A particle in a wavy disc with the harmonics 1, 3 and 5

A hard wall follows (0.8ρ cos t, ρ sin t), with ρ = 1 + 0.2 cos t − 0.1 cos 3t + 0.05 cos 5t. Bound the lowest eigenvalue λ of the continuum −∇² inside.

Bounds, including those on the sums u and v, are rounded outwards (lower ones down, upper ones up). Percentages come from the printed bounds.

The area is 0.821π, so Faber–Krahn gives λ ≥ 7.044. In polar coordinates, these two sums solve −∇²ψ = k²ψ exactly, for k = 2.67 and 2.84:

u = J₀(2.67r) + 0.4 J₁(2.67r) cos θ − 0.26 J₂(2.67r) cos 2θ − 0.5 J₃(2.67r) cos 3θ + 0.17 J₄(2.67r) cos 4θ + 2.1 J₅(2.67r) cos 5θ
v = J₀(2.84r) + 0.5 J₁(2.84r) cos θ − 0.12 J₂(2.84r) cos 2θ − 0.56 J₃(2.84r) cos 3θ + 0.16 J₄(2.84r) cos 4θ + 1.3 J₅(2.84r) cos 5θ

Along the part of the wall that symmetry doesn't repeat, with each term rounded to four decimals and left out if that gives zero:

t | r, θ | u on the wall | v on the wall
0° | 0.920, 0.0° | −0.0265 + 0.2030 − 0.1143 − 0.1043 + 0.0118 + 0.0379 = 0.0076 | −0.1028 + 0.2336 − 0.0553 − 0.1331 + 0.0137 + 0.0308 = −0.0131
15° | 0.925, 18.5° | −0.0336 + 0.1913 − 0.0917 − 0.0597 + 0.0033 − 0.0018 = 0.0078 | −0.1098 + 0.2195 − 0.0443 − 0.0762 + 0.0038 − 0.0014 = −0.0084
30° | 0.965, 35.8° | −0.0862 + 0.1547 − 0.0374 + 0.0347 − 0.0111 − 0.0469 = 0.0078 | −0.1606 + 0.1738 − 0.0179 + 0.0440 − 0.0128 − 0.0381 = −0.0116
45° | 1.066, 51.3° | −0.2032 + 0.0986 + 0.0274 + 0.1263 − 0.0172 − 0.0166 = 0.0153 | −0.2689 + 0.1028 + 0.0128 + 0.1579 − 0.0196 − 0.0133 = −0.0283
60° | 1.169, 65.2° | −0.2980 + 0.0492 + 0.0819 + 0.1588 − 0.0040 + 0.0883 = 0.0762 | −0.3484 + 0.0446 + 0.0371 + 0.1950 − 0.0045 + 0.0703 = −0.0059
75° | 1.157, 77.9° | −0.2884 + 0.0256 + 0.1153 + 0.0960 + 0.0163 + 0.0887 = 0.0535 | −0.3409 + 0.0238 + 0.0524 + 0.1182 + 0.0183 + 0.0707 = −0.0575
90° | 1.000, 90.0° | −0.1291 + 0.1213 + 0.0156 = 0.0078 | −0.2012 + 0.0576 + 0.0178 = −0.1258
105° | 0.819, 102.1° | 0.1175 − 0.0468 + 0.0931 − 0.0474 + 0.0053 − 0.0195 = 0.1022 | 0.0413 − 0.0561 + 0.0458 − 0.0612 + 0.0061 − 0.0160 = −0.0401
120° | 0.739, 114.8° | 0.2389 − 0.0970 + 0.0585 − 0.0601 − 0.0009 − 0.0115 = 0.1279 | 0.1668 − 0.1192 + 0.0291 − 0.0783 − 0.0010 − 0.0095 = −0.0121
135° | 0.745, 128.7° | 0.2294 − 0.1443 + 0.0200 − 0.0573 − 0.0051 + 0.0033 = 0.0460 | 0.1569 − 0.1769 + 0.0100 − 0.0746 − 0.0060 + 0.0027 = −0.0879
150° | 0.743, 144.2° | 0.2326 − 0.1874 − 0.0286 − 0.0190 − 0.0045 + 0.0143 = 0.0074 | 0.1602 − 0.2299 − 0.0143 − 0.0247 − 0.0053 + 0.0118 = −0.1022
165° | 0.705, 161.5° | 0.2927 − 0.2206 − 0.0676 + 0.0313 + 0.0013 + 0.0005 = 0.0376 | 0.2233 − 0.2734 − 0.0338 + 0.0409 + 0.0015 + 0.0004 = −0.0411
180° | 0.680, 180.0° | 0.3309 − 0.2327 − 0.0806 + 0.0505 + 0.0041 − 0.0094 = 0.0628 | 0.2637 − 0.2901 − 0.0405 + 0.0662 + 0.0048 − 0.0078 = −0.0037

A fine grid with a bound on the second derivative proves u ≥ 0.0039 and v ≤ −0.0035 on the whole wall. As v(0) = 1, a nodal domain of v lies inside, so λ ≤ 2.84² = 8.0656. If u were negative somewhere inside, that nodal domain would have the level 2.67², and so by Faber–Krahn an area of at least 0.8112π. For r ≤ 0.15, |Jₘ(x)| ≤ (x/2)ᵐ/m! gives u ≥ J₀(0.4005) − 0.086 > 0. The remaining area 0.7985π is too small. So u is positive, and by Barta λ ≥ 2.67² = 7.1289. Linear programs for the coefficients, which must leave a margin for the gaps in the grid, give:

highest order | lower | upper | gap/upper | time
0 | 4.1 | 12.6 | 67% | 0.1 s
1 | 4.96 | 9.08 | 45% | 0.3 s
2 | 6.36 | 9.08 | 30% | 0.2 s
4 | 7.03 | 8.08 | 13% | 0.3 s
7 | 7.43 | 7.78 | 4.5% | 0.5 s
11 | 7.52 | 7.69 | 2.2% | 0.7 s
17 | 7.558 | 7.655 | 1.3% | 1.3 s

The best lower bound, 7.558, beats Faber–Krahn by 7.3%.